Cutting a C₂₂H₁₆ hydrocarbon with four hexagons into fragments: lower bounds in the Hubbard model

The molecule is C₂₂H₁₆, with the SMILES C=Cc1cccc2c1ccc1ccc(-c3ccccc3)cc12. Its 22 carbons, numbered in that order, have one π orbital each, and the 25 bonds are 1–2–…–20, 21–22, 3–8, 7–22, 11–22, 14–21 and 15–20. The Hamiltonian is H = −t Σ hᵢⱼ + U Σ nᵢ↑nᵢ↓, where hᵢⱼ = Σσ (c†ᵢσ cⱼσ + h.c.) hops along a bond. Here t = 1 and U = 2, so energies are in units of t.

We bound E₀, the lowest energy of this finite lattice model with 22 π electrons, using interacting pieces of at most six atoms.

Bounds are rounded outwards (lower ones down, upper ones up), unless marked “about”. Gaps and percentages come from the printed numbers.

From above, the best determinant found, which breaks spin symmetry with |n↑ − n↓| up to 0.18, gives −19.281 and a matrix-product state of bond dimension 300 gives E₀ ≤ −20.751, with a hopping energy of −28.8. For a lower bound, put xᵢ = nᵢ − 1 and qᵢ = xᵢ²/2. Since Σxᵢ = 0, the on-site terms equal 2Σqᵢ. If H is cut into pieces, E₀ is at least the sum of their lowest eigenvalues, each taken over all electron numbers N and spins S (Anderson's bound).

Start with the bonds. Each term is shared equally among those of the 25 pieces that contain it. Like pieces share a row.

piece | how many | N, S | energy ≥
−h₁₂ + 2q₁ + q₂ | 1 | 2, 0 | −1.3861
−h₂₃ + q₂ + (2/3)q₃ | 11 | 2, 0 | −1.6263
−h₃₈ + (2/3)(q₃ + q₈) | 5 | 2, 0 | −1.6943
−h₄₅ + q₄ + q₅ | 8 | 2, 0 | −1.5616

So E₀ ≥ −1.3861 − 11×1.6263 − 5×1.6943 − 8×1.5616 = −40.2397. The pieces' ground states disagree: ⟨q₂⟩ is 0.162 in {1, 2} but 0.199 in {2, 3} (the symmetry-averaged trial state has 0.165). Moving a little of a term to the piece where it contributes the higher energy raises the sum.

The next table tunes the shares, then adds a free-electron piece that spans the whole graph (its minimum is −Σ|one-electron levels|), and then lets overlapping pieces trade terms Sᵢ·Sⱼ, xᵢxⱼ and longer hops that cancel in the sum. A piece that lies inside a larger one is dropped. A linking piece is a bond that those rings miss, with its neighbours if that makes at most six.

pieces | how many | atoms in each | equal | tuned | free piece | trades | gap/hopping energy | seconds
bonds | 25 | 2 | −40.24 | −40.20 | −27.42 | −27.42 | 23% | 5.5
stars (an atom and its neighbours) | 21 | 3–4 | −25.23 | −23.39 | −23.28 | −23.22 | 8.6% | 6.7
connected triples | 35 | 3 | −27.72 | −26.11 | −24.19 | −24.13 | 12% | 12
hexagons with linking pieces | 6 | 5–6 | −24.05 | −23.54 | −22.64 | −22.37 | 5.6% | 19
connected sets of four | 57 | 4 | −28.09 | −23.13 | −23.02 | −22.24 | 5.2% | 62
bonds with all their neighbours | 24 | 4–6 | −25.47 | −22.95 | −22.82 | −21.63 | 3.1% | 74

For the bonds with all their neighbours, the three steps remove 53%, 3% and 25% of the equal shares' gap. The connected sets of four end above the hexagons with linking pieces, although the latter have up to six atoms. Without the free piece, the tuned bonds do worse than simply dropping U, which gives about −30.28.

Here is a whole certificate on the hexagons with linking pieces, with the shares from the column “free piece” rounded. A piece's slack is its mean in the trial state less its bound.

piece | copies | N, S | energy ≥ | slack
−h₁₂ − 0.9h₂₃ − 0.4h₃₄ − 0.5h₃₈ + 2(q₁ + q₂ + q₃) − 0.2q₄ + 0.6q₈ | 1 | 4, 0 or 6, 0 | −2.452 | 0.181
−0.4h₃₄ − 0.9(h₄₅ + h₅₆) − 0.6h₆₇ − 0.1h₇₈ + 2.2q₄ + 2(q₅ + q₆) + 1.5q₇ | 1 | 6, 0 | −2.322 | 0.201
−0.2h₇₈ − 0.1(h₇,₂₂ + h₁₁,₂₂) − 0.6h₈₉ − 0.8h₉,₁₀ − 0.5h₁₀,₁₁ + 0.5q₇ + 1.4q₈ + 2(q₉ + q₁₀) + 0.8q₁₁ + 0.2q₂₂ | 1 | 6, 0 | −1.736 | 0.378
−0.6h₁₁,₁₂ − 0.3h₁₁,₂₂ − 0.8h₁₂,₁₃ − 0.5h₁₃,₁₄ − 0.4(h₁₄,₂₁ + h₂₁,₂₂) + 1.2q₁₁ + 2(q₁₂ + q₁₃) + 0.3q₁₄ + 1.6q₂₁ + 1.8q₂₂ | 1 | 6, 0 | −2.288 | 0.388
−0.3(h₁₃,₁₄ + h₁₄,₂₁) − 0.8h₁₄,₁₅ − 0.6(h₁₅,₁₆ + h₁₅,₂₀) + 1.7q₁₄ + 2q₁₅ + 0.4q₂₁ | 1 | tie, 5 to 7 electrons | −2.151 | 0.246
−0.3(h₁₅,₁₆ + h₁₅,₂₀) − (h₁₆,₁₇ + h₁₇,₁₈ + h₁₈,₁₉ + h₁₉,₂₀) + 2(q₁₆ + q₁₇ + q₁₈ + q₁₉ + q₂₀) | 1 | 6, 0 | −4.069 | 0.107
−0.1(h₂₃ + h₄₅ + h₅₆ + h₁₅,₁₆ + h₁₅,₂₀) − 0.2(h₃₄ + h₉,₁₀ + h₁₂,₁₃ + h₁₃,₁₄ + h₁₄,₁₅) − 0.5(h₃₈ + h₁₀,₁₁) − 0.4(h₆₇ + h₈₉ + h₁₁,₁₂) − 0.7h₇₈ − 0.9h₇,₂₂ − 0.6(h₁₁,₂₂ + h₂₁,₂₂) − 0.3h₁₄,₂₁ | 1 | free | −7.683 | 0.448

So E₀ ≥ −2.452 − 2.322 − 1.736 − 2.288 − 2.151 − 4.069 − 7.683 = −22.701. The slacks add up to 1.949, which is this certificate's gap up to rounding, and 23% of that lies in the free piece. The best entry in the table of all the cuts gives −21.63 ≤ E₀ ≤ −20.751.